Bottom of the lowest band, from local energies, in a tetragonal lattice with space group P4̄2m

A particle in the infinite continuum has H = −∇² + V, where

V = −C₁ + 2 C₂ − 2.5 C₃
C₁ = cos x + cos y
C₂ = cos z
C₃ = sin x sin y sin z

The coordinates are the phases bᵢ·r of the cell's reciprocal basis, so ∇² = ∂x² + ∂y² + 1.5∂z², with energies in units of ħ²b₁²/2m. Reciprocal vectors G = (h, j, l) have integer entries, and |G|² = h² + j² + 1.5l². Bound the least energy E₀, which is measured from V's mean.

Bounds are rounded outwards (lower ones down, upper ones up). Percentages come from the printed numbers.

Term by term V ≥ −(1×2 + 2×1 + 2.5×1) = −6.5, and subdividing the cell proves V ≥ v = −4.01. To improve on E₀ ≥ −4.01, write H = (∇ + ∇S)†·(∇ + ∇S) + ε, with S real and periodic. Here ε = V + ∇²S − |∇S|² is the local energy of exp(−S). The first term is nonnegative and annihilates exp(−S), so min ε ≤ E₀ ≤ max ε (Barta).

Build S from C₁, C₂ and C₃. Each symmetrized wave C below has −∇²C = tC, so its coefficient in ∇Cᵢ·∇Cⱼ is that in CᵢCⱼ times (tᵢ + tⱼ − t)/2.

wave | t | size at most
C₁ | 1 | 2
C₂ | 1.5 | 1
C₃ | 3.5 | 1
C₄ = cos x cos y | 2 | 1
C₅ = cos x cos z + cos y cos z | 2.5 | 2
C₆ = cos 2x + cos 2y | 4 | 2
C₇ = cos 2z | 6 | 1
C₈ = sin 2x sin y sin z + sin x sin 2y sin z | 6.5 | 2
C₉ = cos 2x cos 2y | 8 | 1
C₁₀ = sin x sin y sin 2z | 8 | 1
C₁₁ = cos 2x cos 2z + cos 2y cos 2z | 10 | 2
C₁₂ = cos 2x cos 2y cos 2z | 14 | 1

C₁² = 1 + 2 C₄ + (1/2) C₆, so |∇C₁|² = 1 − (1/2) C₆
C₁C₂ = C₅, so ∇C₁·∇C₂ = 0
C₁C₃ = (1/2) C₈, so ∇C₁·∇C₃ = −(1/2) C₈
C₂² = 1/2 + (1/2) C₇, so |∇C₂|² = 3/4 − (3/4) C₇
C₂C₃ = (1/2) C₁₀, so ∇C₂·∇C₃ = −(3/4) C₁₀
C₃² = 1/8 − (1/8) C₆ − (1/8) C₇ + (1/8) C₉ + (1/8) C₁₁ − (1/8) C₁₂, so |∇C₃|² = 7/16 − (3/16) C₆ − (1/16) C₇ − (1/16) C₉ − (3/16) C₁₁ + (7/16) C₁₂

For S = s₁C₁ + s₂C₂ + s₃C₃, ε has mean −s₁² − 0.75 s₂² − 0.4375 s₃², and its terms include C₁ times −1 − s₁, C₂ times 2 − 1.5 s₂ and C₃ times −2.5 − 3.5 s₃.

The coefficients −1, 4/3 and −5/7 would make ∇²S cancel V. Tuned for a term-by-term estimate, S = −0.15 C₁ + 0.14 C₂ − 0.71 C₃ gives
ε = −0.25774375 − 0.85 C₁ + 1.79 C₂ − 0.015 C₃ + 0.10576875 C₆ + 0.04620625 C₇ + 0.1065 C₈ + 0.03150625 C₉ − 0.1491 C₁₀ + 0.09451875 C₁₁ − 0.22054375 C₁₂.
The waves add up to at most 4.566 in size, so E₀ ≥ −4.83, which is no better than v.

Tuned for the true minimum, S = −0.49 C₁ + 0.64 C₂ − 0.42 C₃ gives
ε = −0.624475 − 0.51 C₁ + 1.04 C₂ − 1.03 C₃ + 0.153125 C₆ + 0.318225 C₇ + 0.2058 C₈ + 0.011025 C₉ − 0.4032 C₁₀ + 0.033075 C₁₁ − 0.077175 C₁₂.
At (π/2, π/2, π/2), ε ≈ −2.12, and subdivision proves −2.16 ≤ ε ≤ 2.1 everywhere.

Since min ε is concave in S, it can be maximized numerically, and then proved by subdivision. The listed waves join S in order of their terms' sizes in the last ε above. The shortfall is measured from the upper end of −1.7317 ≤ E₀ ≤ −1.7316, which Ritz's method and a Schur complement give in 620 fully symmetric functions (the ground state is positive, so it has that symmetry).

waves in S | rounded coefficients of C₁, C₂, C₃ | E₀ ≥ | relative shortfall | time
C₁, C₂ and C₃ | −0.48, 0.63, −0.41 | −2.16 | 25% | 0.1 s
+ C₈, C₁₀ | −0.53, 0.68, −0.51 | −2.09 | 21% | 0.3 s
+ C₆, C₇, C₁₂ | −0.65, 0.85, −0.56 | −1.89 | 9.1% | 2.2 s
+ C₄, C₅, C₉, C₁₁ | −0.66, 0.83, −0.54 | −1.85 | 6.8% | 3.9 s
+ 12 more from the previous row's ε | −0.72, 0.92, −0.59 | −1.781 | 2.9% | 0.8 s
+ 24 more from the previous row's ε | −0.77, 0.97, −0.63 | −1.752 | 1.2% | 1.8 s

The dual of the first row minimizes the energy over densities subject only to the uncertainty relation ⟨−∇²⟩ ≥ (1/4) ⟨C₁⟩²/⟨1 − (1/2) C₆⟩ and those for other mixtures of C₁, C₂ and C₃. These means are uncertified:

mean of | relaxed density | ground state
C₁ | 1.2 | 1.2
C₂ | −0.66 | −0.66
C₃ | 0.13 | 0.07
−∇² | 0.70 | 0.92

Second-order perturbation theory gives −1²×1/1 − 2²×(1/2)/1.5 − 2.5²×(1/8)/3.5 ≈ −2.557, which is provably too low, by about 48% of |E₀|.